Cutting a 12-site piece of the triangular lattice into fragments: lower bounds in the Hubbard model

The sites, with one orbital each, lie on a triangular grid:

 1   2           3   4
   5   6   7       8
         9  10  11
          12

The 17 nearest-neighbour bonds are 1–2, 3–4, 5–6–7, 9–10–11, 1–5, 2–5, 2–6, 3–8, 4–8, 6–9, 7–9, 7–10, 8–11, 9–12 and 10–12. The Hamiltonian is H = −t Σ hᵢⱼ + U Σ nᵢ↑nᵢ↓, where hᵢⱼ = Σσ (c†ᵢσ cⱼσ + h.c.) hops along a bond. Here t = 1 and U = 12, so energies are in units of t.

We bound E₀, the lowest energy of this finite lattice model with eight electrons, using interacting pieces of at most five sites.

Bounds are rounded outwards (lower ones down, upper ones up, after a tiny safety margin that can shift even round values). Gaps and percentages come from the printed numbers.

From above, the best determinant found, which breaks spin symmetry with |n↑ − n↓| up to 0.92, gives −7.701 and a Lanczos vector of spin 0 over 245,025 determinants gives E₀ ≤ −10.988, with a hopping energy of −12.8. For a lower bound, put xᵢ = nᵢ − 1 and qᵢ = xᵢ²/2. Since Σxᵢ = −4, the on-site terms equal 12Σqᵢ − 24, and any multiple μ(Σxᵢ + 4) can be subtracted. If H is cut into pieces, E₀ is at least the sum of their lowest eigenvalues, each taken over all electron numbers N and spins S (Anderson's bound).

Start with the bonds. Each term is shared equally among those of the 17 pieces that contain it. Here μ = −5.4, which leaves a constant of −2.4. Like pieces share a row.

piece | how many | N, S | energy ≥
−h₁₂ + 6q₁ + 4q₂ + 2.7x₁ + 1.8x₂ | 5 | 1, 1/2 | −0.752
−h₂₅ + 4(q₂ + q₅) + 1.8(x₂ + x₅) | 1 | 2, 0 | −0.829
−h₂₆ + 4q₂ + 3q₆ + 1.8x₂ + 1.35x₆ | 5 | 2, 0 | −0.916
−h₃₄ + 6(q₃ + q₄) + 2.7(x₃ + x₄) | 1 | 1, 1/2 | −0.701
−h₆₉ + 3(q₆ + q₉) + 1.35(x₆ + x₉) | 2 | 2, 0 | −1.001
−h₉,₁₂ + 3q₉ + 6q₁₂ + 1.35x₉ + 2.7x₁₂ | 3 | 2, 0 | −0.807

So E₀ ≥ −2.4 − 5×0.752 − 0.829 − 5×0.916 − 0.701 − 2×1.001 − 3×0.807 = −16.693. The pieces' ground states disagree: ⟨q₂⟩ is 0.073 in {2, 5} but 0.262 in {1, 2} (the symmetry-averaged trial state has 0.199). Moving a little of a term to the piece where it contributes the higher energy raises the sum.

The next table tunes the shares, then adds a free-electron piece that spans the whole graph (its minimum is −Σ|one-electron levels|), and then lets overlapping pieces trade terms Sᵢ·Sⱼ, xᵢxⱼ and longer hops that cancel in the sum. Each entry has its own tuned μ. A piece that lies inside a larger one is dropped.

pieces | how many | sites in each | equal | tuned | free piece | trades | gap/hopping energy | seconds
bonds | 17 | 2 | −16.568 | −16.198 | −14.734 | −14.734 | 29% | 1.6
stars (a site and its neighbours) | 6 | 3–5 | −12.437 | −11.548 | −11.548 | −11.486 | 3.9% | 3.6
connected triples | 23 | 3 | −16.034 | −15.466 | −14.456 | −13.486 | 20% | 7.0
connected sets of four | 31 | 4 | −14.246 | −12.110 | −12.110 | −11.965 | 7.6% | 14

For the stars, the three steps remove 61%, 0% and 4% of the equal shares' gap.

Here is a whole certificate on the stars, with the shares from the column “tuned” rounded. Here μ = −5.2, which leaves a constant of −3.2. One piece is left with no terms. A piece's slack is its mean in the trial state less its bound.

piece | copies | N, S | energy ≥ | slack
−(h₁₂ + h₁₅) − 0.9h₂₅ − 0.7(h₂₆ + h₅₆) + 12q₁ + 10.8(q₂ + q₅) + 4.1q₆ + 5.2x₁ + 4.7(x₂ + x₅) + 1.6x₆ | 1 | 2, 0 | −2.085 | 0.071
−0.1h₂₅ − 0.3(h₂₆ + h₅₆ + h₆₉) − 0.4h₆₇ + 1.2(q₂ + q₅) + 4.4q₆ + 1.8q₇ + 0.4q₉ + 0.5(x₂ + x₅) + 2.1x₆ + 0.8x₇ + 0.2x₉ | 1 | 3, 1/2 | −0.819 | 0.137
−(h₃₄ + h₃₈ + h₄₈ + h₈,₁₁) + 12(q₃ + q₄ + q₈) + 5.5q₁₁ + 5.2(x₃ + x₄ + x₈) + 2.7x₁₁ | 1 | 3, 1/2 | −2.098 | 0.054
−0.6(h₆₇ + h₇,₁₀) − 0.7h₆₉ − 0.8h₇₉ − 0.4(h₉,₁₀ + h₁₀,₁₂) − 0.9h₉,₁₂ + 3.5q₆ + 8.2q₇ + 8.7q₉ + 3.7q₁₀ + 7q₁₂ + 1.5x₆ + 3.5x₇ + 3.7x₉ + 1.3x₁₀ + 3.1x₁₂ | 1 | 3, 1/2 | −1.961 | 0.180
−0.2h₇₉ − 0.4h₇,₁₀ − 0.6(h₉,₁₀ + h₁₀,₁₂) − 0.1h₉,₁₂ − h₁₀,₁₁ + 2q₇ + 2.9q₉ + 8.3q₁₀ + 6.5q₁₁ + 5q₁₂ + 0.9x₇ + 1.3x₉ + 3.9x₁₀ + 2.5x₁₁ + 2.1x₁₂ | 1 | 4, 0 | −1.430 | 0.163

So E₀ ≥ −3.2 − 2.085 − 0.819 − 2.098 − 1.961 − 1.430 = −11.593. The slacks add up to 0.605, which is this certificate's gap, and 30% of that lies in the piece on {6, 7, 9, 10, 12}. The best entry in the table of all the cuts gives −11.486 ≤ E₀ ≤ −10.988.